One electron on the bare nuclei of C₃H₅NO₂ (SMILES O=NC1COC1)

The 11 nuclei of C₃H₅NO₂ are fixed by this idealized Z-matrix, in bohr and degrees:
O1
N2 O1 2.35
C3 N2 2.8 O1 111
C4 C3 2.9 N2 113 O1 180
O5 C4 2.75 C3 91 N2 130
C6 O5 2.75 C4 90 C3 −15
H7 C3 2.05 N2 114 O1 50
H8 C4 2.05 C3 115 N2 −120
H9 C4 2.05 C3 117 N2 15
H10 C6 2.05 C3 117 N2 −15
H11 C6 2.05 C3 115 N2 120
One nonrelativistic electron in ℝ³ has H = −½Δ − Σ Zᵢ/rᵢ in atomic units. We enclose the deepest levels of this ion, C₃H₅NO₂⁴⁵⁺.

Bounds are rounded outwards (lower ones down, upper ones up). Percentages come from the printed numbers.

Near a nucleus Z, the other 10 attract by Φ + U₁ + U₂ + …, where the multipole Uₗ has the angular mean square (Mₗrˡ)²/(2l+1), so M₁ is the field. Its 1s level should be near e = −Z²/2 − Φ. Distances are shown rounded, but all sums use them unrounded.
O1: Φ = 7/2.35 + 6/4.25 + 6/6.82 + 8/7.97 + 6/5.89 + 1/4.80 + 1/8.14 + 1/7.33 + 1/6.10 + 1/6.76 ≈ 8.072, so e ≈ −40.072. The fields, 1.3 from N2, 0.33 from C3, 0.17 from C6, 0.13 from C4 and 6 more, combine to M₁ = 2.00; M₂ = 0.612 and M₃ = 0.231.
N2: Φ = 8/2.35 + 6/2.8 + 6/4.75 + 8/6.30 + 6/4.83 + 1/4.09 + 1/6.21 + 1/5.01 + 1/5.13 + 1/6.27 ≈ 10.281, so e ≈ −34.781. The fields, 1.4 from O1, 0.77 from C3, 0.27 from C4, 0.26 from C6 and 6 more, combine to M₁ = 1.52; M₂ = 0.653 and M₃ = 0.321.
C3: Φ = 8/4.25 + 7/2.8 + 6/2.9 + 8/4.03 + 6/2.90 + 1/2.05 + 2×1/4.20 + 2×1/4.24 ≈ 11.939, so e ≈ −29.939. The fields, 0.89 from N2, 0.71 from C6, 0.71 from C4, 0.49 from O5 and 6 more, combine to M₁ = 0.997; M₂ = 0.409 and M₃ = 0.259.
C4: Φ = 8/6.82 + 7/4.75 + 6/2.9 + 8/2.75 + 6/3.89 + 1/4.14 + 2×1/2.05 + 1/5.06 + 1/5.51 ≈ 10.763, so e ≈ −28.763. The fields, 1.1 from O5, 0.71 from C3, 0.40 from C6, 0.31 from N2 and 6 more, combine to M₁ = 1.68; M₂ = 0.299 and M₃ = 0.249.
O5: Φ = 8/7.97 + 7/6.30 + 6/4.03 + 2×6/2.75 + 1/5.17 + 1/3.90 + 1/3.99 + 1/3.93 + 1/3.96 ≈ 9.176, so e ≈ −41.176. The fields, 0.79 from C4, 0.79 from C6, 0.37 from C3, 0.18 from N2 and 6 more, combine to M₁ = 1.93; M₂ = 0.379 and M₃ = 0.149.
C6: Φ = 8/5.89 + 7/4.83 + 6/2.90 + 6/3.89 + 8/2.75 + 1/4.17 + 1/5.47 + 1/5.11 + 2×1/2.05 ≈ 10.921, so e ≈ −28.921. The fields, 1.1 from O5, 0.71 from C3, 0.40 from C4, 0.30 from N2 and 6 more, combine to M₁ = 1.63; M₂ = 0.300 and M₃ = 0.248.

Cutting space into disjoint balls and their exterior, with Neumann conditions, lowers every level. For a nucleus alone in a ball of radius d, the slopes of hydrogen's regular s and p solutions at Zd give floors, in units of Z²: O (d = 1) has its first two levels above −0.501×64 and −0.159×64; N (d = 0.8) has its first two levels above −0.503×49 and −0.181×49; C (d = 0.9) has its first two levels above −0.504×36 and −0.183×36; H (d = 0.6) has no level under −2.557. In C3's ball the others attract by at most Σ Z/(distance − 0.9) ≈ 8/3.35 + 7/1.9 + 6/2 + 8/3.13 + 6/2.000 + 1/1.15 + 2×1/3.30 + 2×1/3.34, which rounds up to 16.7. The exterior's potential is harmonic, so it is lowest on some ball's surface. For each ball, here are that attraction, the floors under its first two levels, and the floor under the potential on its surface.
ball | others | first | second | surface
O1 | 11.4 | −43.5 | −21.6 | −19.4
N2 | 13.8 | −38.5 | −22.7 | −22.6
C3 | 16.7 | −34.9 | −23.3 | −23.4
C4 | 15.1 | −33.3 | −21.7 | −21.8
O5 | 13.0 | −45.1 | −23.2 | −21.0
C6 | 15.3 | −33.5 | −21.9 | −22.0
H7 (the worst H) | 14.1 | −16.7 | – | −15.8
So at most 6 levels lie under ρ = −23.4, set by C3's surface, and the ground energy is at least −45.1, against −1058 for the united atom.

With that count, Temple's lower bound lies about σ²/(−23.4 − e) under the energy of a trial function with variance σ². A plain 1s has σ² ≈ M₁²/Z² + 9M₂²/2Z⁴ + 45M₃²/Z⁶. The factor 1 + Σ Uₗ(1/(lZ²) + r/((l+1)Z)), over l ≤ L, cancels those multipoles and gains about 9M₁²/4Z⁴ + 15M₂²/2Z⁶ + 525M₃²/8Z⁸.
O1: σ² ≈ 2.00²/64 + 0.612²/910 + 0.231²/5825 ≈ 0.063, and with every remainder bounded it is at most 0.064, costing 0.064/16.7 = 0.0038. Polarizing gains 0.0022 + 1.1×10⁻⁵ + 2.1×10⁻⁷, and leaves σ² ≤ 0.00062, 5.3×10⁻⁵, 4.0×10⁻⁵ for L = 1, 2, 3.
N2: σ² ≈ 1.52²/49 + 0.653²/534 + 0.321²/2614 ≈ 0.048, and with every remainder bounded it is at most 0.049, costing 0.049/11.4 = 0.0043. Polarizing gains 0.0022 + 2.7×10⁻⁵ + 1.2×10⁻⁶, and leaves σ² ≤ 0.00088, 9.4×10⁻⁵, 4.3×10⁻⁵ for L = 1, 2, 3.
C3: σ² ≈ 0.997²/36 + 0.409²/288 + 0.259²/1037 ≈ 0.028, and with every remainder bounded it is at most 0.029, costing 0.029/6.54 = 0.0044. Polarizing gains 0.0017 + 2.7×10⁻⁵ + 2.6×10⁻⁶, and leaves σ² ≤ 0.00068, 0.00012, 3.3×10⁻⁵ for L = 1, 2, 3.
C4: σ² ≈ 1.68²/36 + 0.299²/288 + 0.249²/1037 ≈ 0.079, and with every remainder bounded it is at most 0.080, costing 0.080/5.36 = 0.015. Polarizing gains 0.0049 + 1.4×10⁻⁵ + 2.4×10⁻⁶, and leaves σ² ≤ 0.00084, 0.00029, 0.00022 for L = 1, 2, 3.
O5: σ² ≈ 1.93²/64 + 0.379²/910 + 0.149²/5825 ≈ 0.058, and with every remainder bounded it is at most 0.059, costing 0.059/17.8 = 0.0033. Polarizing gains 0.0020 + 4.1×10⁻⁶ + 8.7×10⁻⁸, and leaves σ² ≤ 0.00026, 3.6×10⁻⁵, 3.2×10⁻⁵ for L = 1, 2, 3.
C6: σ² ≈ 1.63²/36 + 0.300²/288 + 0.248²/1037 ≈ 0.074, and with every remainder bounded it is at most 0.075, costing 0.075/5.52 = 0.014. Polarizing gains 0.0046 + 1.4×10⁻⁵ + 2.4×10⁻⁶, and leaves σ² ≤ 0.00079, 0.00027, 0.00020 for L = 1, 2, 3.

Lehmann's method treats the 6 functions together: if (H−λ)(H−ρ) is negative on the span of m of them, m levels lie between λ and ρ. Terms between sites are bounded by Cauchy–Schwarz. This and Ritz's upper bounds take 0.8 s of interval arithmetic. The table has each level's enclosure without polarization, its widths before rounding as L grows, and the best enclosure.
level | near | L=0 | widths at L=1, 2, 3 | best | width/Φ
1 | O5 | [−41.1792, −41.1758] | 1×10⁻⁵, 2×10⁻⁶, 2×10⁻⁶ | [−41.177881, −41.177878] | 3×10⁻⁵%
2 | O1 | [−40.0757, −40.0718] | 4×10⁻⁵, 3×10⁻⁶, 2×10⁻⁶ | [−40.074045, −40.074042] | 4×10⁻⁵%
3 | N2 | [−34.7855, −34.7811] | 8×10⁻⁵, 8×10⁻⁶, 3×10⁻⁶ | [−34.783371, −34.783366] | 5×10⁻⁵%
4 | C3 | [−29.9438, −29.9393] | 0.0001, 2×10⁻⁵, 5×10⁻⁶ | [−29.941116, −29.941110] | 5×10⁻⁵%
5 | C6 | [−28.935, −28.920] | 0.0001, 4×10⁻⁵, 3×10⁻⁵ | [−28.92528, −28.92524] | 0.0004%
6 | C4 | [−28.779, −28.763] | 0.0002, 5×10⁻⁵, 4×10⁻⁵ | [−28.76842, −28.76837] | 0.0005%

The O levels spread over at least 1.10, from O5 up to O1. The C levels spread over at least 1.17, from C3 up to C4. To more digits C4's e is in [−28.7634440, −28.7634439], so level 6 lies between 0.00492 and 0.00498 below it. The balls' −45.1 was 9.5% too low.